Choosing moments to bound the energy of a C₁₂H₁₀ non-Kekulé diradical with one square and one pentagon in the Hubbard model

The molecule is C₁₂H₁₀, with the SMILES [CH2]C(=C)C=C1C2=CC=CC2=C1[CH2]. Its 12 carbons, numbered in that order, have one π orbital each, and the 13 bonds are 1–2–3, 4–5–…–12, 2–4, 5–11 and 6–10. The Hamiltonian is H = −t Σ hᵢⱼ + U Σ nᵢ↑nᵢ↓, where hᵢⱼ = Σσ (c†ᵢσ cⱼσ + h.c.) hops along a bond. Here t = 1 and U = 2, so energies are in units of t.

E₀ is the lowest energy of this finite lattice model with 12 π electrons. Which of 11 families of constraints raise a lower bound on it most cheaply?

Bounds are rounded outwards (lower ones down, upper ones up). Unless stated otherwise, gaps and percentages come from the printed numbers.

The Hückel levels are −2.520, −1.814, −1.420, −0.937, −0.421, −0.354, 0, 0.648, 0.956, 1.646, 1.772 and 2.445, so 12 free electrons close a shell below a gap of 0.354, at a total of −14.93. With the interaction, the best determinant found, with Sᶻ = 1, gives E₀ ≤ −9.100, and a Lanczos vector of spin 1 over 853,776 determinants gives E₀ ≤ −9.789. Their difference, 0.689, serves as the correlation energy.

A ground state makes the matrix ⟨A†B⟩ positive semidefinite for A, B in any list of operators, and has ⟨A†(Σnᵢ − 12)⟩ = 0, so the least ⟨H⟩ under these conditions is a lower bound. The first list has 1, cᵢσ, nᵢ, nᵢ↑nᵢ↓, cᵢ↑cᵢ↓, the spins Sᵢ and their adjoints. Averaging over spin rotations and the symmetry (1↔3) leaves 413 unknown moments, and the bound is −14.517. No state has the optimal moments found. They make atom 2 empty, single and double with probabilities p₀ = 0.000, p₁ = 1.000 and p₂ = 0.000, for which Cauchy–Schwarz limits √(⟨h₁₂⟩² + ⟨h₂₃⟩² + ⟨h₂₄⟩²) to √(8p₁)(√p₀ + √p₂) = 0.00, yet they have √(1.256² + 1.256² + 0.886²) = 1.98.

At atom 2 the equations of motion are
  [c₂↑, H] = −c₁↑ − c₃↑ − c₄↑ + 2n₂↓c₂↑,
  [n₂↓c₂↑, H] = 2n₂↓c₂↑ − (n₂↓c₁↑ − S⁻₂c₁↓ + c†₁↓c₂↑c₂↓) − (n₂↓c₃↑ − S⁻₂c₃↓ + c†₃↓c₂↑c₂↓) − (n₂↓c₄↑ − S⁻₂c₄↓ + c†₄↓c₂↑c₂↓).
They suggest some of these 11 candidates, each taken together with adjoints, spin-rotated images and i ↔ j:
- Hubbard operators: nᵢ↓cᵢ↑ on the 12 atoms
- bond hops: c†ᵢσ cⱼσ′ on the 13 bonds
- spin-dressed electrons: Sᶻᵢcⱼ↑ + S⁻ᵢcⱼ↓ on the 13 bonds
- charge-dressed electrons: nᵢcⱼ↑ on the 13 bonds
- pair-dressed holes: c†ⱼ↓cᵢ↑cᵢ↓ on the 13 bonds
- exchange operators: Sᵢ·Sⱼ on the 13 bonds
- spin twists: Sᵢ×Sⱼ on the 13 bonds
- distant spin dressings: Sᶻᵢcₖ↑ + S⁻ᵢcₖ↓ on the 17 pairs i, k two bonds apart
- distant pair dressings: c†ₖ↓cᵢ↑cᵢ↓ on the 17 pairs i, k two bonds apart
- two-site density matrices: ρ ⪰ 0 on the 13 bonds
- three-site density matrices: ρ ⪰ 0 on the 19 connected triples

Each round tries every candidate left. The table gives the share of the remaining gap that it closes, and in brackets the moments that it adds. Of those that close at least 2% and a third of the round's largest share, the best per added moment is kept. A row ends when its family is kept, and too large means over 3500 moments. Nothing tried in round 5 reaches 2%, so we stop there. Figures for sets whose bounds aren't printed use unrounded values.

candidate | round 1 | round 2 | round 3 | round 4 | round 5
Hubbard operators | 81% (167) | 72% (131)
bond hops | 64% (599) | 50% (575) | 4% (575) | 6% (522) | 0.4% (449)
spin-dressed electrons | 0% (504) | 40% (468) | 53% (686)
charge-dressed electrons | 51% (502) | 30% (466) | 13% (684) | 6% (1089) | too large
pair-dressed holes | 43% (475) | 19% (451) | 8% (669) | 8% (1074) | too large
exchange operators | 0% (285) | 0% (285) | 0% (285) | 0% (285) | 0% (245)
spin twists | 0% (67) | 13% (67) | 2% (67) | 4% (67) | 0.2% (67)
distant spin dressings | 0% (751) | 12% (751) | 37% (959) | 42% (1501)
distant pair dressings | 1% (702) | 4% (702) | 5% (953) | 4% (1494) | too large
two-site density matrices | 31% (36)
three-site density matrices | 59% (1281) | 41% (1245) | 19% (1198) | 18% (1004) | too large

round | added | moments | largest block | seconds for the kept set | E₀ ≥ | gap/correlation energy
1 | two-site density matrices | 449 | 22 | 0.5 | −13.063 | 475%
2 | Hubbard operators | 580 | 22 | 0.6 | −10.699 | 132%
3 | spin-dressed electrons | 1266 | 46 | 2.1 | −10.221 | 63%
4 | distant spin dressings | 2767 | 77 | 12 | −10.040 | 36%

The spin-dressed electrons work together with the two-site density matrices: they raise the bound by under 0.001 in round 1, but by 1.313 in round 2. Once the Hubbard operators are in, the gain from bond hops falls from 1.625 to 0.034. Leaving one family out of the final set multiplies its gap by 1.01 (two-site density matrices), 7.3 (Hubbard operators), 2.3 (spin-dressed electrons) and 1.72 (distant spin dressings).

Here are some uncertified moments of the optima found, beside the symmetry-averaged trial state's. Spin correlations are left out where the energy needn't fix them yet.

moment | round 1 | round 2 | round 4 | trial state
⟨n₁⟩ | 0.994 | 0.999 | 0.987 | 0.982
⟨n₂⟩ | 1.003 | 0.994 | 0.988 | 0.981
⟨n₄⟩ | 1.003 | 1.003 | 0.981 | 0.942
⟨n₅⟩ | 0.997 | 0.971 | 0.962 | 0.921
⟨n₆⟩ | 1.007 | 1.016 | 1.015 | 0.987
⟨n₇⟩ | 0.997 | 1.010 | 1.023 | 1.052
⟨n₈⟩ | 1.006 | 1.007 | 1.018 | 1.026
⟨n₁↑n₁↓⟩ | 0.043 | 0.070 | 0.090 | 0.090
⟨n₂↑n₂↓⟩ | 0.049 | 0.173 | 0.178 | 0.181
⟨n₄↑n₄↓⟩ | 0.049 | 0.125 | 0.143 | 0.132
⟨n₅↑n₅↓⟩ | 0.046 | 0.139 | 0.161 | 0.156
⟨n₆↑n₆↓⟩ | 0.061 | 0.149 | 0.176 | 0.174
⟨n₇↑n₇↓⟩ | 0.061 | 0.139 | 0.169 | 0.202
⟨n₈↑n₈↓⟩ | 0.066 | 0.140 | 0.165 | 0.186
⟨h₁₂⟩ | 1.151 | 1.183 | 1.138 | 1.132
⟨h₂₄⟩ | 1.125 | 0.889 | 0.919 | 0.927
⟨h₄₅⟩ | 1.171 | 1.277 | 1.268 | 1.172
⟨h₅₆⟩ | 1.015 | 0.852 | 0.925 | 1.036
⟨h₅,₁₁⟩ | 0.874 | 0.731 | 0.717 | 0.693
⟨h₆₇⟩ | 1.180 | 1.115 | 1.062 | 0.887
⟨h₆,₁₀⟩ | 0.736 | 0.822 | 0.793 | 0.772
⟨S₁·S₂⟩ | – | – | −0.236 | −0.232
⟨S₂·S₄⟩ | – | – | −0.141 | −0.139
⟨S₄·S₅⟩ | – | – | −0.254 | −0.212
⟨S₅·S₆⟩ | – | – | −0.134 | −0.160
⟨S₅·S₁₁⟩ | – | – | −0.074 | −0.069
⟨S₆·S₇⟩ | – | – | −0.224 | −0.109

With the multipliers checked in interval arithmetic, the families kept give −10.040 ≤ E₀ ≤ −9.789. For other values of U, here is the bracket with the first list and Hubbard operators, and the share of it that one more family closes.

U | 1 | 4 | 8 | 16
E₀ ≤ | −12.009 | −6.729 | −3.869 | −2.025
E₀ ≥ | −12.448 | −8.207 | −5.394 | −3.064
bond hops | 2% | 4% | 3% | 2%
spin-dressed electrons | 57% | 51% | 55% | 60%
charge-dressed electrons | 12% | 14% | 16% | 14%
pair-dressed holes | 7% | 5% | 4% | 2%
exchange operators | 0% | 0% | 0% | 0%
spin twists | 0% | 0% | 0% | 0%
distant spin dressings | 46% | 29% | 21% | 12%
distant pair dressings | 10% | 2% | 1% | 0.1%
two-site density matrices | 0.4% | 0% | 0% | 0%
three-site density matrices | 26% | 19% | 24% | 29%